Two fermions and an impurity in a one-dimensional trap

Two identical fermions A of mass 1 and an atom B of mass 2 move on a continuous line, each in a harmonic trap with ħ = ω = 1. Pairs repel by gδ(x − x′), with g(AB) = 5. E is the lowest level of odd parity of the internal motion, without the centre of mass's ½.

Bounds are rounded outwards (lower ones down, upper ones up). Gaps come from the printed numbers.

In mass-scaled coordinates this is a plane oscillator, where a pair of reduced mass μ makes a δ line of strength γ = g√μ: 5√(2/3) = 4.0825 for AB. Each ordering fills a wedge of angle φ, with cos²φ = (1/2) × (2/3)/1² = 1/3 (54.736°) for AAB and cos²φ = (2/3) × (2/3)/2² = 1/9 (70.529°) for ABA. Free levels are 2, 4, 4, 6, 6, 6, 8, 8, …, and hard cores on all three pairs give 1 + 180°/70.529° in ABA, so 2 ≤ E ≤ 3.553.

In the free state with (0, 1) quanta along and across AA, √π V = 2 × 4.0825 × 2/3 ≈ 5.443, so first order estimates 2 + 5.443/√π = 5.071, beyond even the hard-core value.

Weinstein weakens each line by letting it act on only n Hermite modes. With G their free resolvent, each negative eigenvalue of 1/γ + G(ε) is a level lifted above ε. Take ε = 3.12 and the mode x exp(−x²/2), which leaves 1.62 for the motion across. On one line G = Γ(−0.56)/2Γ(−0.06) = 0.1039. Between lines whose directions differ by θ, √π G = Σⱼ C(2j, j) 4⁻ʲ cos²ʲ⁻¹θ (cos²θ − 2j sin²θ)/(2j + 2 − ε):
AB and the other AB, θ = 180° − 70.529°: −√(1/9) × [−1/1.12 − (5/6)/0.88 − (31/216)/2.88 − (235/11664)/4.88 − 0.00263/6.88 + …], so the whole series gives G = 0.3562.
On the normalized difference of the AB modes, 1/γ + G = 0.2449 + 0.1039 − 0.3562 ≈ −0.0074. Of one free level under 3.12, none can stay, so E ≥ 3.12. At 3.17, 0.032 lifts zero of one, too few.

Rayleigh–Ritz with polynomials in each wedge's polar coordinates gives upper bounds. Gaps are relative to the shift from 2, about 1.16.
n | trial functions | lower | upper | gap | time
1 | hard cores | 3.12 | 3.56 | 38% | 40 ms
2 | 12 | 3.1614 | 3.1675 | 0.53% | 40 ms
4 | 40 | 3.16391 | 3.16426 | 0.030% | 50 ms
8 | 84 | 3.164199 | 3.164247 | 0.0041% | 60 ms
16 | 180 | 3.1642392 | 3.1642466 | 0.00064% | 80 ms
32 | 288 | 3.1642453 | 3.1642465 | 0.00010% | 0.17 s
So 3.1642453 ≤ E ≤ 3.1642465.

The same methods enclose the other low levels of this symmetry.
level | free | bounds (lower at n = 8) | all cores hard
second | 4 | [4.133527, 4.133531] | 1 + 180°/54.736° ≈ 4.289 in AAB
third | 4 | [5.09360, 5.09379] | 3 + 180°/70.529° ≈ 5.552 in ABA
fourth | 6 | [6.119858, 6.119874] | 3 + 180°/54.736° ≈ 6.289 in AAB
fifth | 6 | [7.03505, 7.03551] | 5 + 180°/70.529° ≈ 7.552 in ABA
sixth | 6 | [7.160264, 7.160274] | 1 + 360°/54.736° ≈ 7.577 in AAB

Scaling all couplings:
g(AB) | lower at n = 16 | upper
0.5 | 2.2716040 | 2.2716043
2.5 | 2.8780012 | 2.8780049
10 | 3.3535077 | 3.3535176
50 | 3.513766 | 3.513779